Testing the textbook uncertainty estimate for a cubic potential in two dimensions

(a) A particle in two dimensions has H = −∇² + V with V = 9r³ + r² + r (ħ²/2m = 1). E₀ is its lowest energy with angular momentum ℓ = 1. The kinetic energy here is at least 4/⟨r²⟩. Let C be the minimum over s > 0 of F = 4/s² + V(s). Prove or refute the claim E₀ ≥ C.
(b) E₀ is its lowest energy with angular momentum ℓ = 2. The kinetic energy here is at least 9/⟨r²⟩. Let C be the minimum over s > 0 of F = 9/s² + V(s). The rest is as in (a).
(c) E₀ is its lowest energy with angular momentum ℓ = 3. The kinetic energy here is at least 16/⟨r²⟩. Let C be the minimum over s > 0 of F = 16/s² + V(s). The rest is as in (a).

Bounds, including those on C, are rounded outwards (lower ones down, upper ones up). Gaps and percentages come from the rounded numbers as printed.

(a) Writing ψ = re^(iθ)f(r) makes f a radial function in 4 dimensions, with ∇²f = f″ + 3f′/r and weight r³.

Jensen's inequality would settle it if V were convex in r², but r is concave in it. Here F = 9s³ + s² + s + 4/s², and
  s²(F − 97/8) = 9s⁵ + s⁴ + s³ − 97s²/8 + 4 = s(s − 3/4)²(9s² + 29s/2 + 283/16) + (25/4)(s − 4/5)² + 13s/256 ≥ 0
while F(3/4) = 243/64 + 9/16 + 3/4 + 64/9 = 7039/576 < 12.221. So C is at most that, and at least 97/8 = 12.125.

For real W(r), integrating ‖f′ + Wf‖² by parts gives H = A†A + U, with A = d/dr + W and U = V + div W − W², where div W = W′ + 3W/r (it is enough to treat f that vanish near r = 0). As A†A ≥ 0, E₀ ≥ inf U, and a number lies under U if the difference can be written with no negative term. With W = kr + b + a/r, U = 9r³ + (1 − k²)r² + (1 − 2bk)r − 2ak − b² + 4k + (3b − 2ab)/r + (2a − a²)/r², and inf U is largest near a = 0.181, b = −0.787 and k = 4.25. For W = 17r/4 − 7/8 + 1/(4r),
  div W = 17 − 21/(8r) + 1/(2r²) and W² = 289r²/16 − 119r/16 + 185/64 − 7/(16r) + 1/(16r²)
  U = 9r³ − 273r²/16 + 135r/16 + 903/64 − 35/(16r) + 7/(16r²)
  r²(U − 149/12) = 9r⁵ − 273r⁴/16 + 135r³/16 + 325r²/192 − 35r/16 + 7/16 = (r − 5/6)²[9r(r − 1/3)² + (63/16)(r − 2/7)² + 113/8904] + (75/106)(r − 97/180)² ≥ 0
so E₀ ≥ 149/12 > 12.416. That exceeds C, so the claim is true here.

Upper bound. The mean energy of any trial state is at least E₀. The state f = e^(−a²r²/2) has ⟨rⁿ⁺²⟩/⟨rⁿ⟩ = (n + 4)/(2a²) and ⟨r⟩ = 3√π/(4a), and kinetic energy 2a². So ⟨H⟩ = 2a² + 135√π/(8a³) + 2/a² + 3√π/(4a), which has a minimum near a = 1.91, and a = 19/10 gives E₀ ≤ 361/50 + 16875√π/6859 + 200/361 + 15√π/38 < 12.835.

So 12.416 ≤ E₀ ≤ 12.835, a gap of 3.3% of the height above the bottom of the well. Numerically (uncertified) E₀ ≈ 12.8094. On the same scale the lower bound misses it by 3.1%, and the upper by 0.20%. C ≈ 12.2135 lies below the numerical E₀ by 4.7% of that scale.

(b) Writing ψ = r²e^(2iθ)f(r) makes f a radial function in 6 dimensions, with ∇²f = f″ + 5f′/r and weight r⁵.

Jensen's inequality would settle it if V were convex in r², but r is concave in it. Here F = 9s³ + s² + s + 9/s², and
  s²(F − 58/3) = 9s⁵ + s⁴ + s³ − 58s²/3 + 9 = (s − 9/10)²(9s³ + 86s²/5 + 2467s/100 + 100/9) + 133s²/4500 + 173s/10000 ≥ 0
while F(7/8) = 3087/512 + 49/64 + 7/8 + 576/49 < 19.426. So C is at most that, and at least 58/3 > 19.333.

For real W(r), integrating ‖f′ + Wf‖² by parts gives H = A†A + U, with A = d/dr + W and U = V + div W − W², where div W = W′ + 5W/r (it is enough to treat f that vanish near r = 0). With W = kr + b + a/r, U = 9r³ + (1 − k²)r² + (1 − 2bk)r − 2ak − b² + 6k + (5b − 2ab)/r + (4a − a²)/r², and inf U is largest near a = 0.409, b = −1.43 and k = 4.85. For W = 29r/6 − 17/12 + 5/(12r),
  div W = 29 − 85/(12r) + 5/(3r²) and W² = 841r²/36 − 493r/36 + 869/144 − 85/(72r) + 25/(144r²)
  U = 9r³ − 805r²/36 + 529r/36 + 3307/144 − 425/(72r) + 215/(144r²)
  r²(U − 159/8) = 9r⁵ − 805r⁴/36 + 529r³/36 + 445r²/144 − 425r/72 + 215/144 = (r − 1/2)²[9r(r − 1)² + (595/129)(r − 43/40)² + 41r²/1548] + (529/2880)(r − 43/46)² ≥ 0
so E₀ ≥ 159/8 = 19.875. That exceeds C, so the claim is true here.

Upper bound. The state f = e^(−a²r²/2) has ⟨rⁿ⁺²⟩/⟨rⁿ⟩ = (n + 6)/(2a²) and ⟨r⟩ = 15√π/(16a), and kinetic energy 3a². So ⟨H⟩ = 3a² + 945√π/(32a³) + 3/a² + 15√π/(16a), which has a minimum near a = 1.96, and a = 39/20 gives E₀ ≤ 4563/400 + 8750√π/2197 + 400/507 + 25√π/52 < 20.108.

So 19.875 ≤ E₀ ≤ 20.108, a gap of 1.2% of the height above the bottom of the well. Numerically (uncertified) E₀ ≈ 20.0750. On the same scale the lower bound misses it by 1.0%, and the upper by 0.16%. C ≈ 19.3821 lies below the numerical E₀ by 3.5% of that scale.

(c) Writing ψ = r³e^(3iθ)f(r) makes f a radial function in 8 dimensions, with ∇²f = f″ + 7f′/r and weight r⁷.

Jensen's inequality would settle it if V were convex in r², but r is concave in it. Here F = 9s³ + s² + s + 16/s², and
  s²(F − 431/16) = 9s⁵ + s⁴ + s³ − 431s²/16 + 16 = s(s − 1)²(9s² + 19s + 30) + (225/16)(s − 16/15)² ≥ 0
while F(1) = 9 + 1 + 1 + 16 = 27. So C is at most that, and at least 431/16 > 26.937.

For real W(r), integrating ‖f′ + Wf‖² by parts gives H = A†A + U, with A = d/dr + W and U = V + div W − W², where div W = W′ + 7W/r (it is enough to treat f that vanish near r = 0). With W = kr + b + a/r, U = 9r³ + (1 − k²)r² + (1 − 2bk)r − 2ak − b² + 8k + (7b − 2ab)/r + (6a − a²)/r², and inf U is largest near a = 0.645, b = −1.97 and k = 5.26. For W = 61r/12 − 7/4 + 7/(12r),
  div W = 122/3 − 49/(4r) + 7/(2r²) and W² = 3721r²/144 − 427r/24 + 1295/144 − 49/(24r) + 49/(144r²)
  U = 9r³ − 3577r²/144 + 451r/24 + 4561/144 − 245/(24r) + 455/(144r²)
  r²(U − 1103/40) = 9r⁵ − 3577r⁴/144 + 451r³/24 + 2951r²/720 − 245r/24 + 455/144 = (r − 1)²[9r(r − 2/3)² + (743/144)(r − 568/743)² + 5147/35664] + r²/720 ≥ 0
so E₀ ≥ 1103/40 = 27.575. That exceeds C, so the claim is true here.

Upper bound. The state f = e^(−a²r²/2) has ⟨rⁿ⁺²⟩/⟨rⁿ⟩ = (n + 8)/(2a²) and ⟨r⟩ = 35√π/(32a), and kinetic energy 4a². So ⟨H⟩ = 4a² + 2835√π/(64a³) + 4/a² + 35√π/(32a), which has a minimum near a = 2.01, and a = 2 gives E₀ ≤ 16 + 2835√π/512 + 1 + 35√π/64 = 17 + 3115√π/512 < 27.784.

So 27.575 ≤ E₀ ≤ 27.784, a gap of 0.75% of the height above the bottom of the well. Numerically (uncertified) E₀ ≈ 27.7482. On the same scale the lower bound misses it by 0.62%, and the upper by 0.13%. C ≈ 26.9867 lies below the numerical E₀ by 2.7% of that scale.